Pairing of 8 active electrons in shells of a spherical metal cluster: quasi-spin bounds

Above eight frozen levels, the model keeps six levels (1h, 3s, 2f, 1i, 3p, 1j) at ε = 0, 0.1, 2.1, 2.3, 3.1, 4.8 (in model units), with room for Ω = 11, 1, 7, 13, 3, 15 time-reversed pairs. All 8 electrons are paired (seniority 0). With p_j pairs in level j, and S₊ = Σ S_j₊ creating a pair in any state,
H = 0.2 p₂ + 4.2 p₃ + 4.6 p₄ + 6.2 p₅ + 9.6 p₆ − G S₊S₋, G = 0.1.
Bound the lowest energy E in this sector.

Bounds are rounded outwards (lower ones down, upper ones up), and the terms that go into them to the safe side. Gaps come from the printed numbers, unless stated otherwise.

The levels are quasi-spins 11/2, 1/2, 7/2, 13/2, 3/2, 15/2, with S_j₊S_j₋ = p_j(Ω_j − p_j + 1). The Fermi sea p = (4, 0, 0, 0, 0, 0) gives E ≤ 0 − 0.1·(4·8) = −3.2. The total quasi-spin is ≤ 25, so its Casimir gives S₊S₋ ≤ 4·47 = 188 and E ≥ 0 − 0.1·188 = −18.8. The state φ that attains 188 fills each level to 2/25, and has energy (2/25)·252 − 18.8 ≤ 1.36.

Schur complement. The state φ draws 4 of 50 places without replacement, so its energy variance is (4·46/49)·[1896.32/50 − (252/50)²] ≤ 47.032. Orthogonal to φ the quasi-spin is ≤ 24, so S₊S₋ ≤ 3·46 and H ≥ 0 − 0.1·138 = −13.8. The lower root of (1.36 − E)(−13.8 − E) = 47.032 gives E ≥ −16.45.

Cooper pairs as bosons. Since p_j ≥ S_j₊S_j₋/Ω_j, Cauchy–Schwarz shows that each pair has at least the energy z, for any z < 0 with G Σ Ω_j/(2ε_j − z) ≤ 1. At z = −2.217 that sum is 0.1·(11/2.217 + 1/2.417 + 7/6.417 + 13/6.817 + 3/8.417 + 15/11.817) < 1, so E ≥ 4·(−2.217) ≥ −8.87.

Cauchy–Schwarz. With weights w = 0.44, 0.056, 0.121, 0.21, 0.039, 0.134 of sum 1, S₊S₋ ≤ Σ S_j₊S_j₋/w_j, so H ≥ Σ f_j(p_j) with convex f_j:
f₁ = −(0.1/0.44) p(12 − p), increments −2.50, −2.05, −1.59, −1.14, …, 2.05
f₂ = 0.2 p − (0.1/0.056) p(2 − p), increments −1.59
f₃ = 4.2 p − (0.1/0.121) p(8 − p), increments −1.59, 0.07, 1.72, 3.37, 5.03, 6.68, 8.33
f₄ = 4.6 p − (0.1/0.21) p(14 − p), increments −1.59, −0.64, 0.31, 1.27, …, 9.84
f₅ = 6.2 p − (0.1/0.039) p(4 − p), increments −1.49, 3.64, 8.76
f₆ = 9.6 p − (0.1/0.134) p(16 − p), increments −1.59, −0.10, 1.39, 2.88, …, 19.30
The 4 smallest increments end at −1.59 (next: −1.59) and give p = (3, 0, 0, 0, 0, 1), so E ≥ −6.137 + 0 + 0 + 0 + 0 − 1.595 ≥ −7.732.

Barta. No off-diagonal element of H is positive, so E is at least the least local energy Hψ/ψ of any ψ > 0. With the amplitude Π x_j^p_j on each placement of the 4 pairs, Hψ/ψ = Σ 2ε_j p_j − G[4 + (Σ p_j/x_j)(Σ (Ω_j − p_j) x_j)]. For x = 1, 0.9164, 0.3454, 0.3252, 0.2632, 0.1876, the five lowest of the 104 fillings p and the highest are
(0, 0, 4, 0, 0, 0): 16.8 − 0.1·(4 + 11.5808·20.7838) ≥ −7.670
(0, 0, 0, 1, 3, 0): 23.2 − 0.1·(4 + 14.47321·21.0506) ≥ −7.667
(0, 0, 3, 1, 0, 0): 17.2 − 0.1·(4 + 11.7607·20.804) ≥ −7.667
(4, 0, 0, 0, 0, 0): 0 − 0.1·(4 + 4·18.1654) ≥ −7.667
(3, 1, 0, 0, 0, 0): 0.2 − 0.1·(4 + 4.0913·18.249) ≥ −7.667
(2, 0, 0, 0, 0, 2): 19.2 − 0.1·(4 + 12.661·19.7902) ≥ −6.257
So E ≥ −7.670.

The projected BCS state (S₁₊ + 0.92 S₂₊ + 0.33 S₃₊ + 0.31 S₄₊ + 0.24 S₅₊ + 0.17 S₆₊)⁴|0⟩/4! has a squared norm of about 1270, the t⁴ coefficient of (1 + t)¹¹ (1 + 0.8464 t) (1 + 0.1089 t)⁷ (1 + 0.0961 t)¹³ (1 + 0.0576 t)³ (1 + 0.0289 t)¹⁵. It has ⟨p⟩ ≈ 2.92, 0.232, 0.247, 0.406, 0.0566, 0.143 and, from unrounded values, Σ 2ε_j⟨p_j⟩ ≤ 4.67346 and ⟨S₊S₋⟩ ≥ 119.65376, so E ≤ 4.67346 − 0.1·119.65376 ≤ −7.2919. Barta's least and greatest local energies Hψ/ψ for a converged ψ > 0 (104 components, 20 ms) give −7.2948 ≤ E ≤ −7.2947, with ⟨p⟩ ≈ 2.92, 0.233, 0.244, 0.398, 0.0589, 0.144. That upper bound is a gain of 4.0947 on the sea, of which this projected state misses 0.068%.

The column G = 0.1 gives the gap from each lower bound above to −7.2947, as a share of that gain. The other two use their own gains, and retuned, unrounded bounds.
method | G = 0.025 | G = 0.1 | G = 0.4 | time
Casimir | 1652% | 281% | 40% | <1 ms
Schur | 2090% | 224% | 10% | <1 ms
bosons | 158% | 38% | 11% | 0.1 s
Cauchy–Schwarz | 5.9% | 11% | 9.2% | 70 ms
Barta | 22% | 9.2% | 0.35% | 30 ms